How much frustration a ferromagnet on a six-coordinated tetragonal net survives, J = (J₁, −1, −0.5)

Spins 1/2 sit on an infinite six-coordinated tetragonal net. Its 3D cell has eight sites (A1 to A8), and A2(0,1,0) is A2 shifted by (0,1,0) cells. Each cell's 24 bonds form three symmetry classes:
class 1, J₁ > 0: A1–A2, A1–A2(0,1,0), A3–A5, A3–A5(1,0,0), A4–A6, A4–A6(1,0,0), A7–A8, A7–A8(0,−1,0) (making chains)
class 2, J₂ = −1: A1–A3, A1–A3(0,0,1), A2–A4, A2–A4(1,0,1), A5–A7, A5–A7(0,1,1), A6–A8(0,0,1), A6–A8(−1,−1,0) (making chains)
class 3, J₃ = −0.5: A1–A4(0,1,1), A1–A5(0,−1,0), A2–A3(1,0,1), A2–A6(1,−1,0), A3–A7(1,0,1), A4–A8(0,−1,1), A5–A8(−1,0,0), A6–A7 (making chains)
H = Σ J Sᵢ·Sⱼ counts each bond once, with ħ = 1. Bound J₁*, the largest J₁ at which the fully polarized state is a ground state.

Bounds are rounded outwards (lower ones down, upper ones up), and a tiny safety margin can shift even round values. Gaps and percentages come from the printed bounds.

Let p₁, p₂, p₃ average the singlet projector Π = 1/4 − S·S by class. A cell's energy exceeds the polarized state's by −8J₁p₁ + 8p₂ + 4p₃. Three spins obey aΠ₁₂ + bΠ₂₃ ≥ Π₁₃/(1/a + 1/b) for a, b > 0, like conductances in series. The path A1–A3–A2(−1,0,−1)–A4–A2 spans a class-1 bond. Sharing each ferromagnetic coupling among that path's symmetry copies gives 1/3 to each of its three class-2 bonds and 1/2 to its one class-3 bond. So J₁* ≥ 1/(3 × 3 + 2) = 1/11.

To test magnons of long wavelength, tilt the spins by small angles proportional to u = 0, 12, 2, 8, −9, −3, −6, 0 on A1, A2, A3, A4, A5, A6, A7, A8, growing by 8, −6 and −1 per cell along the axes. A bond's Π is then proportional to (Δu)², and by class Σ(Δu)² is 2 × 3² + 2 × 6² + 2 × 11² + 2 × 12² = 620, 2 × 1² + 2 × 2² + 2 × 3² + 2 × 4² = 60 and 4 × 1² + 4 × 3² = 40. So J₁* ≤ (60 + 0.5 × 40)/620 = 4/31 < 0.130.

This optimized state lies below the polarized one for J₁ over its entry, by interval arithmetic.
state | J₁* ≤
one magnon, with Bloch phases (1°, 1°, −1°) per cell | 0.128
A search for compact bound states of two, three or four magnons found none that beats one magnon.

Spread the coefficients of −8J₁p₁ + 8p₂ + 4p₃ over a cluster to make an operator W, perhaps with added terms whose weights cancel over equivalent places. If W ≥ 0, then summing its symmetry copies shows that no state lies below the polarized one, so J₁* ≥ J₁. Here are six of 48 clusters tried with tuned weights, each the best trade-off of bound and simplicity in its size range, except V, picked as a weaker contrast:
I, a pentagon: A1, A2, A4, A2(−1,0,−1), A3
II, a hexagon with two of its 24 neighbours: A1, A2, A4, A6, A8(−1,−1,0), A5(0,−1,0), A2(−1,0,−1), A3
III, a hexagon with four of its 24 neighbours: A1, A2(0,1,0), A4(0,1,0), A8(0,0,1), A7(0,0,1), A5(0,−1,0), A3, A6, A1(0,0,−1), A8(−1,−1,0)
IV, a hexagon with seven of its 24 neighbours: A1, A2, A4, A6, A8(−1,−1,0), A5(0,−1,0), A7(0,0,1), A8(0,−1,1), A2(−1,0,−1), A3, A3(0,−1,0), A1(0,−1,−1), A1(0,−1,0)
V, a hexagon with seven of its 24 neighbours: A1, A2, A4, A6, A2(−1,1,0), A4(0,1,1), A3, A2(−1,0,−1), A8(0,0,1), A6(1,1,1), A5(0,−1,0), A8(−1,−1,0), A8(0,−1,1)
VI, a hexagon with eight of its 24 neighbours: A1, A2, A4, A6, A8(−1,−1,0), A5(0,−1,0), A7(0,0,1), A8(0,−1,1), A2(−1,0,−1), A3, A3(0,−1,0), A1(0,−1,−1), A1(0,−1,0), A4(−1,0,−1)
The table has the best J₁ at which a search by Newton's method certified each, to 0.001, with the number of free weights in brackets.
cluster | sites | equal weights | tuned weights | added pair terms | added four-site terms | gap relative to 0.128 | seconds
I | 5 | 0.090 | 0.090 (2) | none free | none free | 30% | 0.1
II | 8 | 0.050 | 0.090 (6) | 0.090 (11) | 0.090 (14) | 30% | 0.5
III | 10 | 0.076 | 0.090 (3) | 0.090 (4) | none free | 30% | 0.7
IV | 13 | 0.036 | 0.098 (14) | 0.121 (43) | not run | 5.5% | 23
V | 13 | 0.046 | 0.090 (13) | 0.124 (41) | not run | 3.1% | 39
VI | 14 | 0.052 | 0.098 (16) | 0.121 (49) | not run | 5.5% | 29

At J₁ = 0.09, number the sites of I from 1 to 5 and share out these weights evenly:
Π, class 1, total −0.72: −0.72 over 1–2
Π, class 2, total 8: 2.6 over 1–5; 2.7 over 2–3; 2.7 over 3–4
Π, class 3, total 4: 4 over 4–5
Interval Cholesky factorization proves W ≥ 0.0058 outside the polarized multiplet, where it vanishes, so J₁* ≥ 0.09.

The best lower bound is the table's entry for V with added pair terms, whose certificate isn't printed. So 0.124 ≤ J₁* ≤ 0.128. Cluster V closes 89% of the distance from 1/11 to 0.128.